SU(2) electrons at fillings 1/2, 9/10 and 4/3 of a Landau level that is 90% n = 1 and 10% n = 0, near a weaker dielectric

Electrons with two degenerate flavours on the infinite plane are confined to a Landau level that is 90% n = 1 and 10% n = 0, with ν particles per flux quantum. Lengths are in magnetic lengths ℓ, and energies in e²/ℓ. A half-space with 0.25 times the host's permittivity begins at distance 1, which gives each unit charge an image 0.6. The pair potential is v(r) = 1/r + 0.6/√(r² + 4), with transform v̂(k) = 2π(1 + 0.6 exp(−2k))/k. The level's form factor is F = 1 − (9/20)x, with x = k². We bound ε, the least interaction energy per particle less the uniform mean field, over all flavour states, in this projected model.

Bounds are rounded outwards: lower ones and their terms down, and upper ones (the trial states' energies) up. Gaps and percentages come from the printed numbers.

The guiding centres Rⱼ have a structure factor s = ⟨|Σⱼ exp(ik·Rⱼ)|²⟩/N ≥ 0, averaged over angles and without the mean density's peak. Write x = k² and [f] = ∫s f exp(−x/2) dx. A particle has on average aₘ = 2ν − 2(−1)ᵐ + [Lₘ] ≥ 0 partners of relative angular momentum m, with Laguerre's Lₘ(x). Swapping a pair's flavours gives −(−1)ᵐ, so the SU(2) generators' structure factor, also nonnegative, has moments [Lₘ]′ = 3 − (3/2)aₘ for even m and −3 + (1/2)aₘ for odd m. Pairs of holes can't be negative in number either, so aₘ ≥ 12 − 12/ν for odd m and 4 − 4/ν for even m. With U = (1 − (9/20)x)² v̂/(4π), ε = ε₀ + [U]/2, where ε₀ = −½∫U exp(−x/2) dx = −0.54815, rounded down. Since s ≥ 0, any W ≤ U has [W] ≤ [U], and any Y ≥ 0 has [Y] ≥ 0. A certificate is a W whose moment the constraints bound from below. Interval arithmetic proves each inequality for all x > 0.

ν = 1/2.
W = 0.063L₀ − 0.00005L₁ + 0.06925L₂ + 0.00625L₃ = 0.13845 − 0.1572x + 0.088x²/2 − 0.00625x³/6 ≤ U
Y = 0.0002L₀ − 0.0001L₁ + 0.0001L₂ − 0.0001L₃ = 0.0001 + 0.0002x − 0.0002x²/2 + 0.0001x³/6 ≥ 0

x | 0.5 | 1 | 2 | 2.7 | 4 | 7 | 11.7 | 15
U | 0.4867 | 0.1635 | 0.0037 | 0.0144 | 0.1618 | 0.8762 | 2.661 | 4.269
W | 0.0707 | 0.0242 | −0.0083 | 0.0143 | 0.1470 | 0.8368 | 2.654 | 4.165
Y | 0.0002 | 0.0002 | 0.0002 | 0.0002 | 0.0004 | 0.0023 | 0.0154 | 0.0369

So [W] − [Y]′ = 0.2506 − 0.2769ν + 0.0633a₀ + 0.0694a₂ + 0.0063a₃, and ε ≥ −0.5482 + 0.0560 = −0.4922.

ν = 9/10.
W = 0.04891L₀ − 0.000005L₁ + 0.051275L₂ − 0.000005L₃ − 0.000015L₄ + 0.000315L₅ = 0.100475 − 0.104045x + 0.05432x²/2 − 0.003085x³/6 + 0.00156x⁴/24 − 0.000315x⁵/120 ≤ U
Y = 0.00002L₀ − 0.00001L₁ + 0.00001L₂ − 0.00001L₃ + 0.00001L₄ − 0.00001L₅ = 0.00001 + 0.00003x − 0.00006x²/2 + 0.00007x³/6 − 0.00004x⁴/24 + 0.00001x⁵/120 ≥ 0

x | 0.5 | 1 | 1.4 | 2.4 | 4 | 7.4 | 10 | 16.8
U | 0.4867 | 0.1635 | 0.0611 | 0.0021 | 0.1618 | 1.000 | 1.939 | 5.250
W | 0.0552 | 0.0231 | 0.0069 | 0.0020 | 0.0999 | 0.7461 | 1.649 | 5.245
Y | 0.00002 | 0.00002 | 0.00002 | 0.00002 | 0.0001 | 0.0002 | 0.0006 | 0.0261

So [W] − [Y]′ = 0.19952 − 0.20095ν + 0.04894a₀ + 0.05129a₂ + 0.00032a₅, and ε ≥ −0.54815 + 0.00933 = −0.53882.

ν = 4/3.
W = 0.061L₀ + 0.066L₂ + 0.005L₃ = 0.132 − 0.147x + 0.081x²/2 − 0.005x³/6 ≤ U

x | 0.5 | 1 | 2.6 | 4 | 7 | 10 | 14.3
U | 0.4867 | 0.1635 | 0.0092 | 0.1618 | 0.8762 | 1.939 | 3.907
W | 0.0685 | 0.0247 | 0.0089 | 0.1387 | 0.8017 | 1.879 | 3.875

So [W] = 0.034 + 0.061(a₀ − 1) + 0.066(a₂ − 1) + 0.005(a₃ − 3), and ε ≥ −0.54815 + 0.01700 = −0.53115.

Upper bounds come from Hartree–Fock states with full flavours and one partly filled. Uniform occupation f of a flavour gives its particles fε₀.

State | ν = 1/2 | ν = 9/10 | ν = 4/3
uniform occupation | −0.274 | −0.4933 | −0.4567
stripes | −0.437 (period 4.8) | −0.5169 (period 7) | −0.5097 (period 4.9)
triangular Wigner crystal | −0.440 | −0.5226 (of holes) | −0.5160
triangular crystal of 2-particle bubbles | −0.445 | −0.5067 (of holes) | −0.5117
triangular crystal of 3-particle bubbles | −0.435 | – | −0.5009

Optimized lower bounds follow, first from the pair constraints up to a given m, and last with one group of them left out.

Constraints | ν = 1/2 | ν = 9/10 | ν = 4/3 | Time
s ≥ 0 alone | −0.549 | −0.5482 | −0.5482 | –
m ≤ 1 | −0.549 | −0.5482 | −0.5482 | 0.05 s
m ≤ 3 | −0.492 | −0.5415 | −0.5310 | 0.07 s
m ≤ 5 | −0.492 | −0.5388 | −0.5310 | 0.07 s
m ≤ 7 | −0.491 | −0.5388 | −0.5309 | 0.1 s
m ≤ 11 | −0.491 | −0.5388 | −0.5307 | 0.1 s
m ≤ 15 | −0.491 | −0.5388 | −0.5305 | 0.2 s
m ≤ 19 | −0.491 | −0.5387 | −0.5304 | 0.3 s
m ≤ 19 without aₘ ≥ 0 | −0.549 | −0.5482 | −0.5304 | –
m ≤ 19 without the flavour channel | −0.491 | −0.5388 | −0.5310 | –
m ≤ 19 without hole pairs | – | – | −0.5482 | –

With gaps relative to the best trial energy:
At ν = 1/2, −0.491 ≤ ε ≤ −0.445 (10%); at maximal polarization, the pair constraints of the one partly filled flavour give ε ≥ −0.487.
At ν = 9/10, −0.5387 ≤ ε ≤ −0.5226 (3.1%); at maximal polarization, the pair constraints of the one partly filled flavour give ε ≥ −0.5236.
At ν = 4/3, −0.5304 ≤ ε ≤ −0.5160 (2.8%); at maximal polarization, the pair constraints of the one partly filled flavour give ε ≥ −0.5273.

The first amplitudes at the relaxations' optima are uncertified, and 0 means under 0.0005.

m | 0 | 1 | 2 | 3 | 4 | 5 | 6 | 7
pseudopotential Vₘ | 0.819 | 0.615 | 0.589 | 0.452 | 0.391 | 0.351 | 0.321 | 0.298
ν = 1/2: aₘ with pair constraints | 0 | 0.96 | 0 | 0 | 3.43 | 3.20 | 0 | 0
in the best trial state | 0 | 1.45 | 0 | 1.64 | 0 | 2.28 | 0 | 2.47
ν = 9/10: aₘ with pair constraints | 0 | 3.48 | 0 | 2.36 | 3.22 | 0 | 1.53 | 5.28
in the best trial state | 0 | 3.56 | 0 | 3.56 | 0 | 3.56 | 0 | 3.56
ν = 4/3: aₘ with pair constraints | 1.00 | 4.09 | 1.00 | 3.13 | 3.04 | 3.77 | 1.00 | 4.39